Bose–Hubbard model on the body-centred cubic lattice at fixed chemical potential: moment bootstrap

Each site of the infinite body-centred cubic lattice holds any number of bosons, n = b†b. A site has 8 neighbours.
H = −Σ_⟨ij⟩ (b_i†b_j + h.c.) + 5 Σ n_i(n_i − 1) − 13 Σ n_i.
Bound e, the lowest energy per site over all particle numbers.

Bounds and proved ranges are rounded outwards (lower ends down, upper ends up). Gaps come from the rounded bounds.

For a first lower bound, dropping (b_i − b_j)†(b_i − b_j) ≥ 0 from every bond leaves 5n(n − 1) − 21n on each site. For n = 0, 1, 2, … this convex function starts 0, −21, −32, −33, −24, −5, so e ≥ −33.

Trial states give the upper bounds −27.04 from a mean-field product with ⟨n⟩ = 2.41 and |⟨b⟩| = 1.46; −27.07 from a product of clusters of 4 sites.

The bootstrap works with the moments of a large periodic lattice's ground state, which stays a ground state when averaged over the space group, complex conjugation and the global phase. Let 1 be a neighbour of site 0, and average over the choices. Then
e = −13⟨n⟩ + 5⟨b†²b²⟩ − 8⟨b₀†b₁⟩.
Minimizing this under constraints that the ground state obeys gives a lower bound. For any operators O, the matrix ⟨O†O′⟩ is positive (positivity), and ⟨[H, O]⟩ = 0 (stationarity). As no O can lower the energy, the matrix G(O, O′) = ½⟨O†[H, O′] + O′†[H, O]⟩ is positive too (stability). For example,
G(b, b) = 13⟨n⟩ − 10⟨b†²b²⟩ + 8⟨b₀†b₁⟩
G(b†, b†) = −13 + 7⟨n⟩ + 10⟨b†²b²⟩ − 8⟨b₀†b₁⟩
G(n, n) = 8⟨b₀†b₁⟩
G(b², b²) = 16⟨b†²b²⟩ − 20⟨b†³b³⟩ + 16⟨b₀†²b₀b₁⟩
G(b†b², b†b²) = 3⟨b†²b²⟩ − 17⟨b†³b³⟩ − 10⟨b†⁴b⁴⟩ + 16⟨b₀†²b₀b₁⟩ + 8⟨b₀†³b₀²b₁⟩
G(b†², b†²) = −32 + 56⟨n⟩ + 104⟨b†²b²⟩ + 20⟨b†³b³⟩ − 32⟨b₀†b₁⟩ − 16⟨b₀†²b₀b₁⟩
G(b, b†b²) = 3⟨b†²b²⟩ − 10⟨b†³b³⟩ + 8⟨b₀†²b₀b₁⟩

The first rung is positivity for the operators 1, b₀², b₀³, and b, b† and n on site 0 and its 8 neighbours. Later rungs add stationarity and stability, which grow with the moments in use, and these groups of operators with their adjoints (not counting any that the first rung has):
hops (16 operators): b_i†b_j, n_j on bonds at site 0
cubics (82 operators): b_i, n_i b_i, n_i b_j, b_i†b_j² on the hops' bonds
pairs (33 operators): b_i², b_i b_j there
quartics (49 operators): b_i†²b_i², b_i†²b_i b_j, n_i n_j there
integers: ⟨O†(n₀ − m)(n₀ − m − 1)O′⟩ is positive, for m = 0…3 and O of degree 2 or less
Each dual certificate is checked in interval arithmetic. Its residual is controlled by a priori bounds ⟨b†ᵏbᵏ⟩ ≤ 3.1, 6.6, 12, 17, … for k = 1, 2, …, which follow from G(bᵏ, bᵏ) ≥ 0.

Each row keeps the earlier constraints. Where there was a choice, the first column shows the gap that each candidate would leave, and the best was taken. Gaps to −27.07 are relative to the size of the best trial state's hopping energy, which is 17.1.
gap if added | added | moments | largest matrix | e ≥ | gap | seconds (other candidates excluded)
– | first rung | 11 | 10 | −33.81 | 39% | 0.03
– | stationarity and stability | 18 | 10 | −33.81 | 39% | 0.03
hops 6.8%, cubics 15%, pairs 39%, quartics 27%, integers 35% | hops | 87 | 26 | −28.24 | 6.8% | 0.07
cubics 4.3%, pairs 5.0%, quartics 3.6%, integers 6.8% | quartics | 215 | 75 | −27.69 | 3.6% | 0.4
cubics 3.0%, pairs 3.6%, integers 3.4% | cubics | 611 | 75 | −27.58 | 3.0% | 3
pairs 3.0%, integers 3.0% | pairs | 611 | 75 | −27.58 | 3.0% | 4
– | integers | 611 | 75 | −27.57 | 2.9% | 4
The last rung has 36 stationarity equations. Its gap is 5.1% without stability, 4.3%* without quartics, 3.9% without hops, 3.4% without cubics, 3.0% without stationarity, 3.0% without integers and 3.0% without pairs. An asterisk means that the solver stalled short of the optimum, and the entry is the best that was certified with those constraints or some of them.

Some optimal moments of the first and last rungs follow. They are uncertified, and quantities at an optimum use their unrounded values. Extremizing a moment on the last rung, with the energy held below the best trial state's, proves a range for it. A dash marks a first-rung moment that isn't in e, or a range that wasn't calculated.
moment | first rung | last rung | proved range
⟨n⟩ | 2.60 | 2.43 | 2.30 to 2.51
⟨b†²b²⟩ | 4.16 | 4.29 | 3.80 to 4.58
⟨b₀†b₁⟩ | 2.60 | 2.18 | 2.00 to 2.25
⟨n₀n₁⟩ | – | 5.801 | –
⟨b†³b³⟩ | – | 5.148 | –
At the last optimum, G(b, b†b²)² ≤ G(b, b) G(b†b², b†b²) reads 2.37² ≤ 6.11 × 9.20. The density is strictly between 2 and 3, which excludes a Mott insulator of integer filling. In all, −27.57 ≤ e ≤ −27.07. Fitted to the last rung's moments, the operator A ≈ b₀ + 0.57n₀b₀ − 0.25 Σ_j b_j + 0.027n₀ Σ_j b_j − 0.042 Σ_j n_j b_j has ⟨A†A⟩ = 0.0022 before rounding, against 2.4 for its first term alone, so its square is a nearly tight constraint.

With stationarity, stability, hops, quartics and cubics added, at other chemical potentials:
coefficient of Σ n | e ≥ | trial state's e | ⟨n⟩
−8 | −16.72 | −16.28 | 1.78 to 2.00
−21/2 | −21.83 | −21.35 | 2.04 to 2.25
−31/2 | −33.97 | −33.43 | 2.56 to 2.77
−18 | −41.01 | −40.45 | 2.82 to 3.02